Ground-state bootstrap of an anharmonic well in a magnetic field

A spinless particle of unit mass and charge moves in ℝ², with ħ = 1, in a uniform field B = 4 across the plane. H = ½(p − A)² + V, with A = ½B(−y, x) and
  V = 2x² + 0.1x⁴ + 0.25y⁴ + 0.25x²y − 0.25x²y².
Bound the ground energy E₀ on both sides.

Bounds, including those on V and trial energies, are rounded outwards (lower ones down, upper ones up). Widths, growth factors and percentages come from the printed numbers.

Expanded,
  H = 0.5p_x² + 0.5p_y² − 2xp_y + 2yp_x + 0.1x⁴ − 0.25x²y² + 0.25y⁴ + 0.25x²y + 4x² + 2y².
Means are averaged over the symmetry x → −x with complex conjugation. The equations of motion are
  i[H, x] = p_x + 2y
  i[H, y] = p_y − 2x
  i[H, p_x] = 2p_y − 0.4x³ + 0.5xy² − 0.5xy − 8x
  i[H, p_y] = −2p_x + 0.5x²y − y³ − 0.25x² − 4y
and stationarity gives
  O = x: ⟨p_x⟩ + 2⟨y⟩ = 0
  O = p_y: −2⟨p_x⟩ + 0.5⟨x²y⟩ − ⟨y³⟩ − 0.25⟨x²⟩ − 4⟨y⟩ = 0
  O = xy: ⟨xp_y⟩ + ⟨yp_x⟩ − 2⟨x²⟩ + 2⟨y²⟩ = 0
  O = xp_x: ⟨p_x²⟩ + 2⟨xp_y⟩ + 2⟨yp_x⟩ − 0.4⟨x⁴⟩ + 0.5⟨x²y²⟩ − 0.5⟨x²y⟩ − 8⟨x²⟩ = 0
  O = yp_y: ⟨p_y²⟩ − 2⟨xp_y⟩ − 2⟨yp_x⟩ + 0.5⟨x²y²⟩ − ⟨y⁴⟩ − 0.25⟨x²y⟩ − 4⟨y²⟩ = 0
No operator lowers the ground energy, so ⟨O†[H, O]⟩ ≥ 0:
  O = x − iy: −⟨xp_y⟩ + ⟨yp_x⟩ + 2⟨x²⟩ + 2⟨y²⟩ + 1 ≥ 0
  O = p_x + ip_y: −2⟨p_x²⟩ − 2⟨p_y²⟩ + 0.4⟨x³p_y⟩ + 0.5⟨x²yp_x⟩ − 0.5⟨xy²p_y⟩ − ⟨y³p_x⟩ − 0.25⟨x²p_x⟩ + 0.5⟨xyp_y⟩ + 8⟨xp_y⟩ − 4⟨yp_x⟩ + 0.35⟨x²⟩ + 1.25⟨y²⟩ + 0.25⟨y⟩ + 6 ≥ 0
  O = p_x − ip_y: 2⟨p_x²⟩ + 2⟨p_y²⟩ − 0.4⟨x³p_y⟩ − 0.5⟨x²yp_x⟩ + 0.5⟨xy²p_y⟩ + ⟨y³p_x⟩ + 0.25⟨x²p_x⟩ − 0.5⟨xyp_y⟩ − 8⟨xp_y⟩ + 4⟨yp_x⟩ + 0.35⟨x²⟩ + 1.25⟨y²⟩ + 0.25⟨y⟩ + 6 ≥ 0
  O = p_x − ix: −⟨p_x²⟩ + 2⟨xp_y⟩ − 2⟨yp_x⟩ − 0.4⟨x⁴⟩ + 0.5⟨x²y²⟩ − 0.5⟨x²y⟩ − 7.4⟨x²⟩ − 0.25⟨y²⟩ + 0.25⟨y⟩ + 4.5 ≥ 0
  O = p_y − iy: −⟨p_y²⟩ + 2⟨xp_y⟩ − 2⟨yp_x⟩ + 0.5⟨x²y²⟩ − ⟨y⁴⟩ − 0.25⟨x²y⟩ − 0.25⟨x²⟩ − 2.5⟨y²⟩ + 2.5 ≥ 0
Products of x and p are Weyl-ordered.

The lowest Landau level and V ≥ −0.001, which a sum of squares proves, give E₀ ≥ 1.999. With mixed moments, H equals 2.25 + v†Gv, where the positive pivots of G's Gaussian elimination show that it is a sum of squares:
  v = (ip_y, p_x, y², x², y, ix, 1), G = [0.5, 0.409, −0.008, 0.0823, 1.08, −1, 0.0017; 0.409, 0.5, 0, 0, 1, −1.36, 0; −0.008, 0, 0.25, −0.125, 0, −0.006, −0.209; 0.0823, 0, −0.125, 0.1, 0.125, 0.057, 0.102; 1.08, 1, 0, 0.125, 2.418, −2.54, −0.008; −1, −1.36, −0.006, 0.057, −2.54, 3.796, 0.001; 0.0017, 0, −0.209, 0.102, −0.008, 0.001, 0.19], pivots ≈ 0.50, 0.17, 0.25, 3.8×10⁻⁴, 7.4×10⁻⁴, 0.019, 0.015
So E₀ ≥ 2.25.

By themselves, squares O†O with O above weight 2 add nothing, since their leading terms can't cancel. They count in the rows that impose both ⟨O†O⟩ ≥ 0 and ⟨O†[H, O]⟩ ≥ 0. The weights are 1 for x and y and 2 for each momentum. The table has the least and greatest ⟨H⟩ that the constraints allow, for all O up to a weight, from exactly checked semidefinite duals. The width between them is relative to E₀ − min V ≈ 2.41.

constraints | free moments | lower | upper | width | seconds
squares only | 16 | 2.340 | none | — | 0.02
both, weight 2 | 13 | 2.340 | 2.53 | 0.079 | 0.05
both, weight 3 | 27 | 2.40679 | 2.4167 | 0.0041 | 0.1
both, weight 4 | 43 | 2.4075155 | 2.407551 | 1.5×10⁻⁵ | 0.5
both, weight 5 | 70 | 2.40751856 | 2.40751859 | 1.2×10⁻⁸ | 3

A trial state with 46 oscillator states a mode gives E₀ ≤ 2.40751857. With constraints left out at weight 3, each bound's distance from the opposite end of the best interval, [2.40751856, 2.40751857], grows by the factor in brackets:

restriction | lower | upper
momenta appear in no product | 2.4003 (×9.9) | 2.53 (×13)
no O above weight 2 mixes variables | 2.393 (×20) | 2.438 (×3.3)
⟨O†[H, O]⟩ ≥ 0 only to weight 2, stationarity kept | 2.340 (×93) | 2.53 (×13)
⟨O†O⟩ only to weight 2 | 2.361 (×64) | 2.53 (×13)

With ⟨H⟩ at most the trial state's energy, the constraints bound other means, beside uncertified values.

mean of | certified at weight 3 | an optimum with squares only
L = xp_y − yp_x | [0.142, 0.155] | 0.32
x² + y² | [0.4757, 0.4819] | 0.58
y | [−0.056, −0.044] | −0.028
x² − y² | [−0.1866, −0.1805] | −0.30
(x² + y²)² | [0.4672, 0.4750] | 0.35

The trial states (x + iy)ᵐ exp(−(x² + y²)/4v) have energies
  m = 0: 0.25/v + 6v + 0.8v² ≤ 2.482 at v = 0.2
  m = 1: 0.5/v − 2 + 12v + 2.4v² ≤ 2.996 at v = 0.2
At B = 0, weight 3 and a trial state put the ground energy in [1.4056, 1.4073], so the diamagnetic shift is in [1.00021, 1.00192]. Keeping the zero-field state adds B²⟨x² + y²⟩/8 ≈ 1.456, which is 45% above the shift's upper bound. In other fields, at weight 3:

B | E₀ | ⟨xp_y − yp_x⟩
2 | [1.705, 1.720] | [0.064, 0.092]
6 | [3.2712, 3.2795] | [0.186, 0.273]
8 | [4.1992, 4.2065] | [0.23, 0.37]